The one-dimensional soft-Coulomb model of Li₂³⁺

Three electrons on a continuous line repel by w(r) = 1/√(r² + 1), in atomic units. Fixed nuclei of charges 3 and 3 at x = −0.5 and 0.5 attract each with v(x) = −3/√((x + 0.5)² + 1) − 3/√((x − 0.5)² + 1). E is the lowest doublet, and E′ the lowest quartet. Nuclear repulsion is not included.

Bounds, including those on v, orbital energies and Onsager's cost, are rounded outwards (lower ones down, upper ones up). Gaps and the percentage recovered come from the printed numbers.

Cutting the line at ±8 with Neumann conditions can only lower E, and v ≥ −0.748 outside. With one, two or three electrons out there, their repulsion dropped and the rest bounded as below, the energy is at least −8.542 − 0.748 = −9.290, −4.676 − 2 × 0.748 = −6.172 or −3 × 0.748 = −2.244. So a lower bound for |x| < 8 holds on the whole line, up to −9.290.

At the nuclei, v(0.5) = −3/√2 − 3 = −5.121. Inside the cuts, orbitals 1 to 8 have energies of at least −4.676, −3.388, −2.417, −1.782, −1.352, −1.062, −0.876, −0.733. Dropping w gives E ≥ −2 × 4.676 − 3.388 = −12.740.

Onsager: w is positive definite, so the three electrons with countercharges 1.3 and 1.3 at −0.5 and 0.5 have energy ≥ 0, self-terms included. In place of their repulsion, v becomes −1.7/√((x + 0.5)² + 1) − 1.7/√((x − 0.5)² + 1), at a cost of ½(3 + 1.3² + 1.3²)w(0) + 1.69w(1) ≤ 4.386. The new levels inside the cuts give E ≥ −2 × 2.532 − 1.638 − 4.386 = −11.088, recovering 80% of w's effect (about 2.06).

A preliminary trial state gives E ≤ −10.68. Bazley's inequality w ≥ P[P(w + c)⁻¹P]⁻¹P − c holds for any projection P and shift c > 0. If P keeps the orbital products with energy under the cutoff −10.68 + 3c, all others stay at or above −10.68, and a finite matrix gives the bound. Projected singly, the pairs in the orbitals (1,1,2), even or odd under exchange, would trade means for harmonic means:
pair | number | ⟨w⟩ | 1/⟨1/(w + 0.05)⟩ − 0.05
(1,1) even | 1 | 0.819 | 0.780
(1,2) odd | 1.5 | 0.694 − 0.098 ≈ 0.596 | 0.556
(1,2) even | 0.5 | 0.694 + 0.098 ≈ 0.792 | 0.743
First order is about −12.740 + 0.819 + 1.5 × 0.596 + 0.5 × 0.792 ≈ −10.631. The cutoff −10.53 keeps five doublets and gives −10.746. The best trial state's main configurations in the first eight orbitals have these uncertified weights.
orbitals | energy | in that matrix's lowest state | in the best trial state (hard-wall orbitals)
(1,1,2) | −2 × 4.676 − 3.388 = −12.740 | 0.9866 | 0.9708
(1,1,4) | −2 × 4.676 − 1.782 = −11.134 | 0.0134 | 0.0157
(1,2,3) | −4.676 − 3.388 − 2.417 = −10.481 | left out | 0.0118
(1,1,6) | −2 × 4.676 − 1.062 = −10.414 | left out | 0.0007
(1,2,5) | −4.676 − 3.388 − 1.352 = −9.416 | left out | 0.0003
(1,1,8) | −2 × 4.676 − 0.733 = −10.085 | left out | 0.0002
all others | – | under 0.0005 | 0.0005

Rayleigh–Ritz with walls at ±8 gives upper bounds, and gaps are relative to w's effect, 2.06.
c | cutoff | Neumann states | lower | upper | gap | time
0.05 | −10.53 | 5 | −10.746 | −10.651 | 4.6% | 30 ms
0.5 | −9.18 | 19 | −10.691 | −10.679 | 0.58% | 40 ms
1 | −7.68 | 51 | −10.6834 | −10.6802 | 0.16% | 50 ms
2 | −4.68 | 265 | −10.68130 | −10.68079 | 0.025% | 0.10 s
3 | −1.68 | 765 | −10.68103 | −10.68089 | 0.0068% | 0.36 s
So −10.68103 ≤ E ≤ −10.68089. The trial state has ⟨Σw⟩ ≈ 2.00 and largest natural occupations 1.9961, 0.9997, 0.0037, 0.0005, with 1.50 and 1.50 electrons nearest to x = −0.5 and 0.5.

The same method encloses the other state.
state | bound without w (inside the cuts) | main orbitals and weight | lower | upper | minus E
lowest quartet | −10.481 | (1,2,3), 95% | −8.939392 | −8.939374 | [1.741498, 1.741656]

Moving the two nuclei gives:
distance | nuclear repulsion | that plus E | E′ − E
0.5 | 9w(0.5) = 8.0498 | [−3.03711, −3.03695] | [1.96436, 1.96469]
1 | 9w(1) = 6.363961 | [−4.31707, −4.31692] | [1.741498, 1.741656]
1.5 | 9w(1.5) = 4.9923 | [−5.15027, −5.14988] | [1.45495, 1.45546]
2.5 | 9w(2.5) = 3.3425 | [−5.73115, −5.73092] | [0.94356, 0.94409]
The total falls at each step outwards.